Building the Kantorovich potential of five electrons on 10 sites of a body-centred cubic lattice

A finite lattice model has five electrons, at most one per site. With coordinates in units of 1/√3, the sites are A (1,2,0), B (1,4,0), C (2,1,1), D (0,3,1), E (2,3,1), F (1,0,2), G (1,2,2), H (3,2,2), J (1,4,2), K (2,3,3). The softened Coulomb pair energy 120/√(r² + 1) is rounded to w = 85, 79, 63, 56, 54, 48, 43 at squared distances r² = 1, 4/3, 8/3, 11/3, 4, 16/3, 20/3. The mean occupations are ρ = A 0.6, B 0.6, C 0.3, D 0.9, E 0.5, F 0.3, G 0.6, H 0.3, J 0.6, K 0.3. A plan is a mixture of configurations (lists of occupied sites) with these means, and V is the least mean repulsion of any plan. No quantum state with these occupations has less.

The pair energies are
   B  C  D  E  F  G  H  J  K
A 79 85 85 85 63 79 63 63 56
B    56 85 85 43 63 54 79 56
C       63 79 85 85 85 56 63
D          79 56 85 56 85 63
E             56 85 85 85 79
F                79 63 48 56
G                   79 79 85
H                      63 85
J                         85

Given any potential u on the sites, call a configuration's repulsion minus its sum of u its net energy. If c is the lowest of the 252 net energies, averaging gives V ≥ c + Σ u_i ρ_i. Start from the Hartree potential Σ_{j≠i} w_ij ρ_j, rounded: u = A 332, B 314, C 335, D 315, E 365, F 279, G 350, H 318, J 327, K 327. The lowest is BCEFK, with c = 658 − 314 − 335 − 365 − 279 − 327 = −962, so V ≥ −962 + 1637.5 = 675.5.

If every lowest configuration has at most k electrons in a set S, but ρ(S) > k, raising u on S by δ gains δ(ρ(S) − k), until a fuller configuration ties. Each step scans many sets for an S with a large gain. It lists the configurations that are lowest, then one that ties with them soonest and its present net energy.
1. S = DEGHJ has ρ = 2.9 but gets 1 from BCEFK. BCEGK has 2 there, at 736 − 314 − 335 − 365 − 350 − 327 = −955, so δ = 7. Now u = (332, 314, 335, 322, 372, 279, 357, 325, 334, 327), c = −969, V ≥ 688.8.
2. S = DG has ρ = 1.5 but gets at most 1 from BCEFK, BCEGK. BCDGK has 2 there, at 704 − 314 − 335 − 322 − 357 − 327 = −951, so δ = 18. Now u = (332, 314, 335, 340, 372, 279, 375, 325, 334, 327), c = −987, V ≥ 697.8.
3. S = ADJ has ρ = 2.1 but gets at most 1 from BCDGK, BCEGK. ABGHJ has 2 there, at 701 − 332 − 314 − 375 − 325 − 334 = −979, so δ = 8. Now u = (340, 314, 335, 348, 372, 279, 375, 325, 342, 327), c = −995, V ≥ 706.6.
4. S = ABDE has ρ = 2.6 but gets 2 from ABGHJ, BCDGK. ADEFK has 3 there, at 678 − 340 − 348 − 372 − 279 − 327 = −988, so δ = 7. Now u = (347, 321, 335, 355, 379, 279, 375, 325, 342, 327), c = −1009, V ≥ 710.8.
5. S = BDFJ has ρ = 2.4 but gets 2 from ABGHJ, ADEFK, BCDEK, BCDGK. DEFHJ has 3 there, at 676 − 355 − 379 − 279 − 325 − 342 = −1004, so δ = 5. Now u = (347, 326, 335, 360, 379, 284, 375, 325, 347, 327), c = −1019, V ≥ 712.8.
6. S = ABDEG has ρ = 3.2 but gets at most 3 from ABGHJ, ADEFK, BCDEK, BCDGK, DEFHJ. BCDEG has 4 there, at 765 − 326 − 335 − 360 − 379 − 375 = −1010, so δ = 9. Now u = (356, 335, 335, 369, 388, 284, 384, 325, 347, 327), c = −1046, V ≥ 714.6.
7. S = ABCDFJ has ρ = 3.3 but gets 3 from ABGHJ, ADEFK, BCDEG, BCDEK, BCDGK. ADEFJ has 4 there, at 705 − 356 − 369 − 388 − 284 − 347 = −1039, so δ = 7. Now u = (363, 342, 342, 376, 388, 291, 384, 325, 354, 327), c = −1067, V ≥ 716.7.
8. S = ABDEGJK has ρ = 4.1 but gets 4 from ABGHJ, ADEFJ, ADEFK, BCDEG, BCDEK, BCDGK. ADEGK has 5 there, at 781 − 363 − 376 − 388 − 384 − 327 = −1057, so δ = 10. Now u = (373, 352, 342, 386, 398, 291, 394, 325, 364, 337), c = −1107, V ≥ 717.7.
9. S = BDJ has ρ = 2.1 but gets at most 2 from ABGHJ, ADEFJ, ADEFK, ADEGK, BCDEG, BCDEK, BCDGK. BCDGJ has 3 there, at 736 − 352 − 342 − 386 − 394 − 364 = −1102, so δ = 5. Now u = (373, 357, 342, 391, 398, 291, 394, 325, 369, 337), c = −1117, V ≥ 718.2.
10. S = DH has ρ = 1.2 but gets 1 from ABGHJ, ADEFJ, BCDEG, BCDEK, BCDGJ, BCDGK. ADGHJ has 2 there, at 737 − 373 − 391 − 394 − 325 − 369 = −1115, so δ = 2. Now u = (373, 357, 342, 393, 398, 291, 394, 327, 369, 337), c = −1119, V ≥ 718.6.
11. S = ABD has ρ = 2.1 but gets 2 from ABGHJ, ADEFJ, ADGHJ, BCDEG, BCDEK, BCDGJ, BCDGK. ABDGK has 3 there, at 736 − 373 − 357 − 393 − 394 − 337 = −1118, so δ = 1. Now u = (374, 358, 342, 394, 398, 291, 394, 327, 369, 337), c = −1121, V ≥ 718.7.
12. S = BDFH has ρ = 2.1 but gets 2 from ABDGK, ABGHJ, ADEFJ, ADGHJ, BCDEG, BCDEK, BCDGJ, BCDGK. BDEFK has 3 there, at 658 − 358 − 394 − 398 − 291 − 337 = −1120, so δ = 1. Now u = (374, 359, 342, 395, 398, 292, 394, 328, 369, 337), c = −1123, V ≥ 718.8.

The lowest configurations can now be mixed into ρ, and such a plan attains the bound:
probability | configuration | repulsion | sum of u
0.2 | ADEFJ | 85 + 85 + 63 + 63 + 79 + 56 + 85 + 56 + 85 + 48 = 705 | 1828
0.2 | ADGHJ | 85 + 79 + 63 + 63 + 85 + 56 + 85 + 79 + 79 + 63 = 737 | 1860
0.1 | ABDGK | 79 + 85 + 79 + 56 + 85 + 63 + 56 + 85 + 63 + 85 = 736 | 1859
0.1 | ABGHJ | 79 + 79 + 63 + 63 + 63 + 54 + 79 + 79 + 79 + 63 = 701 | 1824
0.1 | BCDEG | 56 + 85 + 85 + 63 + 63 + 79 + 85 + 79 + 85 + 85 = 765 | 1888
0.1 | BCDEK | 56 + 85 + 85 + 56 + 63 + 79 + 63 + 79 + 63 + 79 = 708 | 1831
0.1 | BCDGJ | 56 + 85 + 63 + 79 + 63 + 85 + 56 + 85 + 85 + 79 = 736 | 1859
0.1 | BDEFK | 85 + 85 + 43 + 56 + 79 + 56 + 63 + 56 + 79 + 56 = 658 | 1781
Hence V = 0.2·705 + 0.2·737 + 0.1·736 + 0.1·701 + 0.1·765 + 0.1·708 + 0.1·736 + 0.1·658 = 718.8, which is 99.99 below the mean field, Σ_{i<j} w_ij ρ_i ρ_j = 818.79. Relative to that 99.99, the gap was 43% initially, 12% after step 3, 4.2% after step 6, 0.60% after step 9 and 0.10% after step 11.

Other starting points would have given:
trial potential | u, rounded | lowest | V ≥ | gap
zero | 0, 0, 0, 0, 0, 0, 0, 0, 0, 0 | BDFHK | 617 | 102%
the Fermi–Amaldi potential, 4/5 of Σ_{j≠i} w_ij ρ_j | 265, 251, 268, 252, 292, 224, 280, 255, 262, 261 | ABFHJ, BCFJK | 671 | 48%
the potential of ρ less the one unit of charge nearest the site (its own first) | 298, 280, 276, 306, 322, 222, 316, 259, 293, 267 | ABGHJ | 710.8 | 8.0%